Casimir inequalities for a spin-(½, ½, 1) Heisenberg strip with three sites, two pentagons and one hexagon per cell

Each cell n ∈ ℤ has spins aₙ, bₙ and cₙ of lengths ½, ½ and 1 (ħ = 1), and

H = Σₙ [aₙ·bₙ + aₙ·cₙ + aₙ·bₙ₊₁ + bₙ·cₙ₊₁ + cₙ·aₙ₊₂].

Bound the ground-state energy per cell, e, in exact rationals by adding angular momenta.

Bounds and percentage ranges are rounded outwards (lower ends down, upper ends up), but a fraction's decimal after ≈ is rounded to the nearest. The gap and percentages come from the printed bounds.

Averaged over n, let x = ⟨aₙ·bₙ⟩, y = ⟨aₙ·cₙ⟩, z = ⟨aₙ·bₙ₊₁⟩, u = ⟨bₙ·cₙ₊₁⟩ and v = ⟨cₙ·aₙ₊₂⟩, so that e = x + y + z + u + v. A block here is two groups of spins, with one coupling inside each and one between them. The pairs in a group of total length A add up to [A(A + 1) − Σs(s + 1)]/2, and groups of lengths A ≥ B have a scalar product in [−B(A + 1), AB]. A block's lowest level is a linear inequality on the means, and a linear program combines these.

Single bonds give x ≥ −3/4, y ≥ −1, z ≥ −3/4, u ≥ −1 and v ≥ −1, so e ≥ −3/4 − 1 − 3/4 − 1 − 1 = −9/2 = −4.5.

Blocks of three spins:
- a₁·(b₁ + c₁) ≥ −½×(3/2 + 1), so x + y ≥ −5/4 (the last optimum had −7/4).
- a₃·(c₁ + b₃) ≥ −½×(3/2 + 1), so x + v ≥ −5/4 (was −7/4).
- a₃·(c₁ + c₃) ≥ −½×(2 + 1), so y + v ≥ −3/2 (was −2).
- b₂·(a₁ + c₃) ≥ −½×(3/2 + 1), so z + u ≥ −5/4 (was −7/4).
Then e = (1/2)(x + y) + (1/2)(x + v) + (1/2)(y + v) + (z + u) ≥ −5/8 − 5/8 − 3/4 − 5/4 = −13/4 = −3.25. An optimal point is x = −1/2, y = −3/4, z = −1/2, u = −3/4, v = −3/4.

Blocks of four spins:
- a₃·(c₁ + b₃ + c₃) ≥ −½×(5/2 + 1), so x + y + v ≥ −7/4 (was −2).
Then e = (x + y + v) + (z + u) ≥ −7/4 − 5/4 = −3. An optimal point is x = −1/4, y = −1, z = −1/4, u = −1, v = −1/2. Such blocks of five or six gain nothing in x, y, z, u and v alone.

Bring in the uncoupled p = ⟨bₙ·aₙ₊₁⟩ and q = ⟨aₙ·aₙ₊₂⟩, which must cancel in the end:
- a₃·(c₁ + b₃ + c₃ + b₄) ≥ −½×(3 + 1), so x + y + z + v ≥ −2.
- b₂·(a₁ + a₂ + c₃) ≥ −½×(2 + 1), so x + z + u ≥ −3/2.
- With a₂ + c₂ of length ½ or 3/2, (b₁ + a₄)·(a₂ + c₂) + a₂·c₂ is at least −1 − 1 = −2 or −5/2 + 1/2 = −2, so y + u + v + p + q ≥ −2.
- With a₁ + b₂ of length 0 or 1, −2 a₃·(a₁ + b₂) + a₁·b₂ is at least 0 − 3/4 = −3/4 or −1 + 1/4 = −3/4, so z − 2p − 2q ≥ −3/4.
Then e = (1/4)(x + y + z + v) + (1/4)(x + y + v) + (1/2)(x + z + u) + (1/2)(y + u + v + p + q) + (1/4)(z − 2p − 2q) ≥ −1/2 − 7/16 − 3/4 − 1 − 3/16 = −23/8 = −2.875. An optimal point is x = −3/8, y = −1/2, z = −1/4, u = −7/8, v = −7/8, p = 1/4, q = 0.

All two-group blocks of up to six among nine consecutive spins (ordered a₁, b₁, c₁, a₂, …), with 24 unknowns, give e ≥ −2.6532 from 23 inequalities, a separate certificate that is not printed. The uncoupled p and q were picked with hindsight, by trying subsets of the means in this program's certificate.

From above, take products of blocks in which two groups at full length are coupled to their least total spin. The projection theorem gives the moments, and a bond between blocks has their product. Periods of 1, 2 and 3 cells were searched.
- Single spins, repeated every two cells: point a₁, b₂, c₂ up and b₁, c₁, a₂ down. Then x = −1/4, y = −1/2, z = 1/4, u = −1/2 and v = −1/2, so e ≤ −3/2 = −1.5.
- Pairs, repeated every two cells: couple c₂ with b₁ to total spin ½, pointing up, so that ⟨b₁·c₂⟩ = −1, ⟨cᶻ₂⟩ = 2/3 and ⟨bᶻ₁⟩ = −1/6; likewise c₃ with b₂, pointing down; point a₁ up and a₂ down. Then x = −1/12, y = −1/3, z = 1/12, u = −1 and v = −1/3, so e ≤ −5/3 ≈ −1.6667.
- Up to five spins, repeated every cell: couple b₁ + a₂ (spin 1) with c₂ to a singlet, so that, for example, ⟨b₁·c₂⟩ = −1. Then x = 0, y = −1, z = 0, u = −1 and v = 0, so e ≤ −2.

Numerically, locally translation-invariant density matrices on 9 spins certify e ≥ −2.550 (0.7 s for the best cluster tried), and a matrix-product state of bond dimension 32 certifies e ≤ −2.331 (2 s). The gap between the rational bounds −2.6532 (from all two-group blocks) and −2 is 0.653, about 28% of |e| ≈ 2.331. By the numerical bounds, the rational lower bound's own error is 15 to 50% of that gap.

The matrix-product state has x = −0.232, y = −0.613, z = 0.046, u = −0.893, v = −0.640, p = 0.178 and q = 0.151 (uncertified). Its excess over −23/8, which includes its own error, is the sum of each inequality's slack times its multiplier:

inequality | slack | multiplier | product
x + y + z + v ≥ −2 | 0.561 | 1/4 | 0.140
x + y + v ≥ −7/4 | 0.265 | 1/4 | 0.066
x + z + u ≥ −3/2 | 0.421 | 1/2 | 0.211
y + u + v + p + q ≥ −2 | 0.183 | 1/2 | 0.092
z − 2p − 2q ≥ −3/4 | 0.138 | 1/4 | 0.035

These products, from the rounded means, add up to 0.544.

With coupling J on the v bonds, e = x + y + z + u + Jv. Leaving out the uncoupled pairs, the inequalities above give:

J | optimal x, y, z, u, v | e ≥
0 to 1 | −1/4, −1, −1/4, −1, −1/2 | −5/2 − (1/2)J
1 to 4 | −1/4, −1/2, −1/4, −1, −1 | −2 − J